Freezing one spin at a time: a lower bound for an 11-site piece of the triangular lattice in the Hubbard model

The sites, with one orbital each, lie on a triangular grid:

 1   2
   3   4   5   6   7
         8       9
          10  11

The 15 nearest-neighbour bonds are 1–2–…–7, 10–11, 1–3, 2–4, 4–8, 5–8, 6–9, 7–9, 8–10 and 9–11. The Hamiltonian is H = −t Σ hᵢⱼ + U Σ nᵢ↑nᵢ↓, where hᵢⱼ = Σσ (c†ᵢσ cⱼσ + h.c.) hops along a bond. Here t = −1 and U = 6, so energies are in units of |t|.

We bound E₀, the lowest energy of this finite lattice model with 10 electrons, from below using only 11×11 matrices.

Bounds are rounded outwards (lower ones down, upper ones up), unless marked “about”. Gaps and percentages come from the printed numbers.

The one-electron levels are −2, −1.9404, −1.3873, −1 (twice), −0.4410, −0.2661, 1.1506, 1.5974, 2.3318 and 2.9550, so 10 free electrons close a shell below a gap of 0.5590. Minimizing the one-body part and the interaction separately gives about −14.66. From above, the best determinant found, which breaks spin symmetry with |n↑ − n↓| up to 0.89, gives −5.472 and a Lanczos vector of spin 0 over 213,444 determinants gives E₀ ≤ −6.805, a correlation energy of 1.333.

Every multiplet has a state with five electrons of each spin. Write H = H↑ + H↓, where H↑ has the up spins' one-body terms and half of the interaction. The down electrons don't move in H↑ (a Falicov–Kimball model), so its minimum is found by freezing them on five sites, raising those by 3, and filling the lowest five levels. H↓ has the same minimum. There are 462 patterns, in 336 symmetry classes, and all were bounded in interval arithmetic in 0.01 s. These are the lowest eight and the highest two. A bond is cut if just one of its ends holds a frozen electron.

frozen on | equivalent patterns | bonds cut | moving electrons there | energy ≥
{1, 4, 5, 10, 11} | 1 | 9 | 0.52 | −4.2981
{1, 5, 7, 10, 11} | 1 | 9 | 0.52 | −4.2835
{1, 6, 7, 10, 11} | 1 | 7 | 0.44 | −4.2532
{1, 5, 7, 9, 10} | 1 | 10 | 0.47 | −4.2480
{1, 6, 7, 8, 11} | 1 | 10 | 0.47 | −4.2480
{5, 6, 7, 10, 11} | 1 | 6 | 0.42 | −4.2457
{6, 7, 8, 10, 11} | 1 | 6 | 0.42 | −4.2349
{4, 6, 7, 10, 11} | 1 | 9 | 0.51 | −4.2131
{4, 5, 6, 7, 8} | 1 | 5 | 0.53 | −3.1649
{1, 2, 3, 4, 5} | 1 | 3 | 0.67 | −3.0985

With {1, 4, 5, 10, 11} frozen, the filled levels are −1.293, −1.097, −1, −0.775 and −0.133, and the next is 1.438. Before rounding, the filled levels add up to the table's first energy, so E₀ ≥ 2×(−4.2981) = −8.5962. That closes 77% of the distance from −14.66 to the upper bound and leaves 134% of the correlation energy.

Nothing yet makes the frozen and the moving electrons share one density, as the two spins do at Sᶻ = 0 in any multiplet. Adding Σ wᵢ(nᵢ↑ − nᵢ↓) to H↑ and subtracting it from H↓ leaves H unchanged, and keeps the halves mirror images. A moving electron now pays wᵢ and a frozen one −wᵢ. The table gives mean densities per spin and site for the pattern above, each rounded on its own, and tuned values of w, with w₁ = 0.

equivalent sites | frozen | moving | trial state | w
1 | 1 | 0.13 | 0.49 | 0
2, 3 | 0 | 0.85 | 0.45 | 0.04
4 | 1 | 0.18 | 0.42 | 0.07
5 | 1 | 0.09 | 0.42 | −0.06
6 | 0 | 0.65 | 0.46 | −0.01
7 | 0 | 0.61 | 0.48 | −0.04
8 | 0 | 0.85 | 0.44 | −0.07
9 | 0 | 0.66 | 0.48 | −0.03
10 | 1 | 0.07 | 0.46 | −0.18
11 | 1 | 0.04 | 0.48 | −0.19

lowest patterns now | bonds cut | filled levels' sum ≥ | Σw over the pattern | energy ≥
{2, 3, 6, 9, 10} | 10 | −4.2559 | −0.14 | −4.1159
{1, 4, 5, 8, 11} | 8 | −4.3619 | −0.25 | −4.1119
{1, 2, 3, 5, 10} | 7 | −4.2692 | −0.16 | −4.1092
{1, 6, 7, 8, 11} | 10 | −4.4183 | −0.31 | −4.1083
{2, 3, 6, 7, 11} | 9 | −4.2676 | −0.16 | −4.1076
{1, 5, 7, 9, 10} | 10 | −4.4174 | −0.31 | −4.1074

So E₀ ≥ 2×(−4.1159) = −8.2318, and the gap shrinks by 20%, to 107% of the correlation energy. For other U and electron numbers N the same steps give:

U | N | a lowest pattern at w = 0 | bonds cut | E₀ ≥ | with tuned w | E₀ ≤ (determinant)
−4 | 10 | {2, 3, 6, 8, 9} | 11 | −28.304 | −27.716 | −25.840
0.5 | 10 | {1, 5, 7, 10, 11} | 9 | −13.836 | −13.512 | −13.439
2 | 10 | {1, 5, 7, 10, 11} | 9 | −11.795 | −11.172 | −9.966
4 | 10 | {1, 4, 5, 10, 11} | 9 | −9.867 | −9.377 | −7.013
8 | 10 | {5, 6, 7, 10, 11} | 6 | −7.816 | −7.480 | −4.617
16 | 10 | {5, 6, 7, 10, 11} | 6 | −6.625 | −6.205 | −3.593
6 | 4 | {2, 7} | 5 | −7.653 | −7.179 | −6.327
6 | 6 | {1, 2, 3} | 2 | −9.881 | −9.175 | −7.807
6 | 8 | {1, 2, 3, 7} | 4 | −10.482 | −9.986 | −7.721
6 | 12 | {1, 4, 5, 6, 9, 10} | 11 | −2.765 | −2.345 | 0.328
6 | 14 | {2, 5, 6, 8, 9, 10, 11} | 7 | 6.415 | 6.851 | 9.619
6 | 16 | {2, 3, 4, 5, 6, 7, 8, 9} | 4 | 17.566 | 18.266 | 20.559